Density-matrix conditions for a 10-site piece of the triangular lattice in the attractive Hubbard model

The sites, with one orbital each, lie on a triangular grid:

 1   2       3   4
   5   6   7   8   9
            10

The 15 nearest-neighbour bonds are 1–2, 3–4, 5–6–7–8–9, 1–5, 2–5, 2–6, 3–7, 3–8, 4–8, 4–9, 7–10 and 8–10. The Hamiltonian is H = −t Σ hᵢⱼ + U Σ nᵢ↑nᵢ↓, where hᵢⱼ = Σσ (c†ᵢσ cⱼσ + h.c.) hops along a bond. Here t = 1 and U = −2, so energies are in units of t.

We bound E₀, the lowest energy of this finite lattice model with 10 electrons and any spin, by minimizing ⟨H⟩ under conditions that every two-electron density matrix obeys. The dual solutions are verified in interval arithmetic.

Bounds are rounded outwards (lower ones down, upper ones up, after a tiny safety margin that can shift even round values). Gaps, gains and their percentages come from the printed numbers.

The one-electron levels are −3.307, −2.574, −1.117, −0.172, 0, 1 (twice), 1.368, 1.731 and 2.072, so 10 free electrons close a shell below a gap of 1.000. The best determinant found gives E₀ ≤ −19.895 and a Lanczos vector of spin 0 over 63,504 determinants gives E₀ ≤ −20.322, a correlation energy of 0.427.

Averaged over spin rotations and the symmetry (2↔5), the one- and two-electron density matrices have 1883 distinct entries, which fix ⟨H⟩ and are tied by ⟨Σnᵢ⟩ = 10 and ⟨c†c(Σnᵢ − 10)⟩ = 0. Condition D asks for ⟨A†A⟩ ≥ 0 for every combination A of products cc, which gives blocks of 55 singlet and 45 triplet pairs. Alone, it lets all 45 electron pairs take the ground state of two electrons with the one-body terms divided by 9. That energy is at least −2.1009 for a singlet and −0.6536 for a triplet, so E₀ ≥ 45×(−2.1009) = −94.5405. This puts 5.50 electrons in one orbital.

Q does the same for c†c†, and G for c†c less a constant, with 100 charge and 100 spin operators. T1 and T2 ask for ⟨A†A + AA†⟩ ≥ 0 with A made of ccc or of c†cc, in which three-electron terms cancel. Here their terms lie on at most two sites or on one of the 22 connected triples. Symmetry splits the blocks further.

conditions | largest block | seconds | E₀ ≥ | gap/correlation energy
DQ | 46 | 1.9 | −90.001 | 16318%
DG | 82 | 4.4 | −20.533 | 49%
DQG | 82 | 5.4 | −20.464 | 33%
DQG + T1 | 111 | 7.0 | −20.434 | 26%
DQG + T2 terms within a bond | 84 | 6.3 | −20.462 | 33%
DQG + T2 terms on any two sites | 228 | 9.1 | −20.406 | 20%
DQG + T1 + T2 | 342 | 23 | −20.359 | 8.7%

The optima found violate the missing conditions by these lowest eigenvalues, for A with a unit vector of coefficients over distinct products of spin orbitals.

optimum | Q (singlet, triplet) | G (charge, spin) | T1 (spin ½, 3/2) | T2 (spin ½, 3/2)
D | −2.6, −2.6 | −12, −22 | −3.2, −3.2 | −22, −22
DQ | imposed | ≈ 0, −4.0 | −0.50, −0.50 | −4.0, −4.0
DG | −0.021, −0.0092 | imposed | −0.019, −0.0039 | −0.036, −0.019
DQG | imposed | imposed | −0.014, −0.0023 | −0.022, −0.012
DQG + T1 | imposed | imposed | imposed | −0.012, −0.0070

A most violated T2 operator at the DQG optimum has 3%, 65% and 32% of its weight on one, two and three sites. Of the 0.105 that T1 and T2 gain together, T1 alone brings 29% and T2 within bonds 2%. Taking one block out of DQG lowers its unrounded bound by 69.536 for G's spin block, 0.042 for Q's singlets, 0.024 for G's charge block, 0.011 for D's singlets and 0.003 for Q's triplets, and by under 0.001 for D's triplets. Some of the uncertified optimal moments compare with the symmetry-averaged trial state's as follows.

moment | DQ | DQG | all five | trial state
⟨n₁⟩ | 1.000 | 1.265 | 1.267 | 1.271
⟨n₂⟩ | 1.000 | 0.572 | 0.565 | 0.560
⟨n₃⟩ | 1.000 | 1.364 | 1.379 | 1.392
⟨n₄⟩ | 1.000 | 0.730 | 0.727 | 0.718
⟨n₆⟩ | 1.000 | 1.362 | 1.376 | 1.392
⟨n₁↑n₁↓⟩ | 4.500 | 0.479 | 0.473 | 0.472
⟨n₂↑n₂↓⟩ | 4.500 | 0.129 | 0.119 | 0.114
⟨n₃↑n₃↓⟩ | 4.500 | 0.533 | 0.531 | 0.534
⟨n₄↑n₄↓⟩ | 4.500 | 0.200 | 0.188 | 0.180
⟨n₆↑n₆↓⟩ | 4.500 | 0.527 | 0.524 | 0.530
⟨h₁₂⟩ | 0.000 | 1.037 | 1.045 | 1.054
⟨h₂₅⟩ | 0.000 | 1.081 | 1.086 | 1.086
⟨h₂₆⟩ | 0.000 | 0.820 | 0.823 | 0.820
⟨h₃₄⟩ | 0.000 | 0.946 | 0.953 | 0.949
⟨h₃₇⟩ | 0.000 | 0.824 | 0.826 | 0.822
⟨S₁·S₂⟩ | 0.000 | −0.083 | −0.086 | −0.088
⟨S₂·S₅⟩ | 0.000 | −0.085 | −0.092 | −0.094
⟨S₂·S₆⟩ | 0.000 | −0.053 | −0.057 | −0.058
⟨S₃·S₄⟩ | 0.000 | −0.067 | −0.072 | −0.073
natural occupation 4 | 1.000 | 1.935 | 1.934 | 1.944
natural occupation 5 | 1.000 | 1.920 | 1.923 | 1.935
natural occupation 6 | 1.000 | 0.086 | 0.089 | 0.074
natural occupation 7 | 1.000 | 0.060 | 0.059 | 0.056

As the electron number N varies, the first three rungs give these lower bounds.

N | best determinant | trial spin | E₀ ≤ | DQ | DG | DQG | last gap/correlation energy
6 | −15.952 | 0 | −16.325 | −33.132 | −16.390 | −16.373 | 13%
7 | −16.621 | 1/2 | −17.028 | −44.679 | −17.432 | −17.396 | 90%
8 | −17.846 | 0 | −18.371 | −58.134 | −18.589 | −18.542 | 33%
9 | −18.566 | 1/2 | −19.020 | −73.317 | −19.580 | −19.486 | 103%
10 | −19.895 | 0 | −20.322 | −90.001 | −20.533 | −20.464 | 33%
11 | −19.912 | 1/2 | −20.293 | −75.974 | −20.914 | −20.710 | 109%
12 | −20.342 | 0 | −20.812 | −62.591 | −21.151 | −20.958 | 31%